Deep tunnelling of CD₃ in 6-methylfulvene

The CD₃ group of 6-methylfulvene (SMILES CC=C1C=CC=C1) turns about its C–C bond. In cm⁻¹, on 2π-periodic functions,

H = −2.83 d²/dφ² + V, V = 490(1 − cos 3φ)/2 − 12(1 − cos 6φ)/2.

V was fitted to MP2/def2-TZVP energies along a relaxed scan, and F = 2.83 comes from the reduced moment of inertia; the rounded numbers define H.

The ground state, of energy E₀, has period 2π/3. The lowest level whose state gains a phase exp(2πi/3) over that angle lies higher by δ. Bound δ without subtracting two energies. All claims are about this model, not about experiment.

Bounds on E₀, δ and the integrals M and R are rounded outwards (lower ones down, upper ones up), but the tabulated q± and ψ± to the nearest. Ratios, percentages and bounds on δ come from the printed numbers.

Put θ = 3φ, let ψ be the ground state, and write M = ∫ψ² dθ and R = ∫ψ⁻² dθ over one period. Write the other state as fψ, with f(θ + 2π) = exp(2πi/3)f(θ). Then δ = min 25.47∫ψ²|f′|²/∫ψ²|f|². Over any period f changes by √3|f|, so by Cauchy–Schwarz 3|f|² ≤ R∫ψ²|f′|², and δ ≥ 76.41/(MR). Since 4·12 < 490, V rises all the way from θ = 0 to π, and ψ falls. Now try f = 1 + (exp(2πi/3) − 1)t, with t(θ) = R⁻¹∫₀^θ ψ⁻². It has |f|² = 1 − 3t(1 − t), and ψ²t ≤ θ/R up to π, so ∫ψ²|f|² ≥ M − 3π²/R and δ ≤ 76.41/(MR − 3π²).

A rough E₀ is enough. With c = cos θ, exp(1.97c) has local energy 134.1535 − 194.8241c + 110.8465c² ≥ 48.5, which is Barta's lower bound. The state cos^8(θ/2) has ⟨c⟩ = 8/9 and energy 25.47·8²/60 + 490/18 − 12·17/(9·10) ≈ 27.17 + 27.22 − 2.27. So 48.5 ≤ E₀ ≤ 52.2.

Start at the barrier top with ψ = 1, ψ′ = 0, and follow ψ″ = qψ, q = (V − E₀)/25.47, into the well. By Sturm's comparison a larger q makes ψ larger. On 4 steps of 45°, use q₊ = (max V − 48.5)/25.47 or q₋ = (min V − 52.2)/25.47, with values of ψ± at each step's end:

θ | V | q₋ | q₊ | ψ₋ | ψ₊
180° to 135° | 490.0 to 412.2 | 14.14 | 17.33 | 9.61 | 13.2
135° to 90° | 412.2 to 233.0 | 7.099 | 14.28 | 93.3 | 269
90° to 45° | 233.0 to 65.8 | 0.5323 | 7.244 | 316 | 2670
45° to 0° | 65.8 to 0.0 | −2.049 | 0.6776 | held | 9320

The first entries are cosh(3.760π/4) and cosh(4.163π/4). ψ₋ is held constant from the step on which it would turn down, since the true ψ keeps rising. Integrating exactly, M ≤ 2∫ψ₊² ≤ 6.11×10⁷ and R ≤ 2∫ψ₋⁻² ≤ 0.533, which already proves δ ≥ 2.34×10⁻⁶ cm⁻¹. The table refines the steps, and its starred rows use 51.885 ≤ E₀ ≤ 51.886, from 11 plane waves and a Schur complement.

steps | M | R | δ | upper/lower | time
4 | [229000, 6.11×10⁷] | [0.480, 0.533] | [2.34×10⁻⁶, 0.000696] | 300 | 1 ms
20 | [2960000, 9860000] | [0.4815, 0.4870] | [1.59×10⁻⁵, 5.37×10⁻⁵] | 3.4 | 2 ms
100 | [4570000, 6530000] | [0.4822, 0.4850] | [2.41×10⁻⁵, 3.47×10⁻⁵] | 1.44 | 7 ms
500 | [4980000, 6010000] | [0.4824, 0.4847] | [2.62×10⁻⁵, 3.19×10⁻⁵] | 1.22 | 40 ms
2500 | [5070000, 5910000] | [0.4825, 0.4847] | [2.66×10⁻⁵, 3.13×10⁻⁵] | 1.18 | 200 ms
2500* | [5133000, 5178000] | [0.484433, 0.484458] | [3.046×10⁻⁵, 3.073×10⁻⁵] | 1.0089 | 200 ms
20000* | [5152700, 5158400] | [0.4844440, 0.4844476] | [3.0576×10⁻⁵, 3.0611×10⁻⁵] | 1.0011 | 1.4 s

At 2500 steps the rough E₀ accounts for 95% of ln(upper/lower). In the end E₀ is known to 0.001 cm⁻¹ and δ to 3.5×10⁻⁸, or 0.11% of itself; subtraction would need both levels to 10 digits (uncertified, it gives 3.0594×10⁻⁵). Half a tunnelling period of the CD₃ group in 6-methylfulvene is about 5.5×10⁻⁷ s. Mathieu's deep-well formula 152.82·√(2/π)·s^(3/4)·exp(−4√s), with s = 490/25.47 ≈ 19.2383 and the term −12(1 − cos 6φ)/2 ignored, gives 2.69×10⁻⁵, or 0.880 times the lower bound.

Gaps and ratios use the printed bounds unless stated. Intermediate decimals and uncertified values are each rounded from full precision. The final bounds are the row with 20000 steps, and the worked staircase is the first row.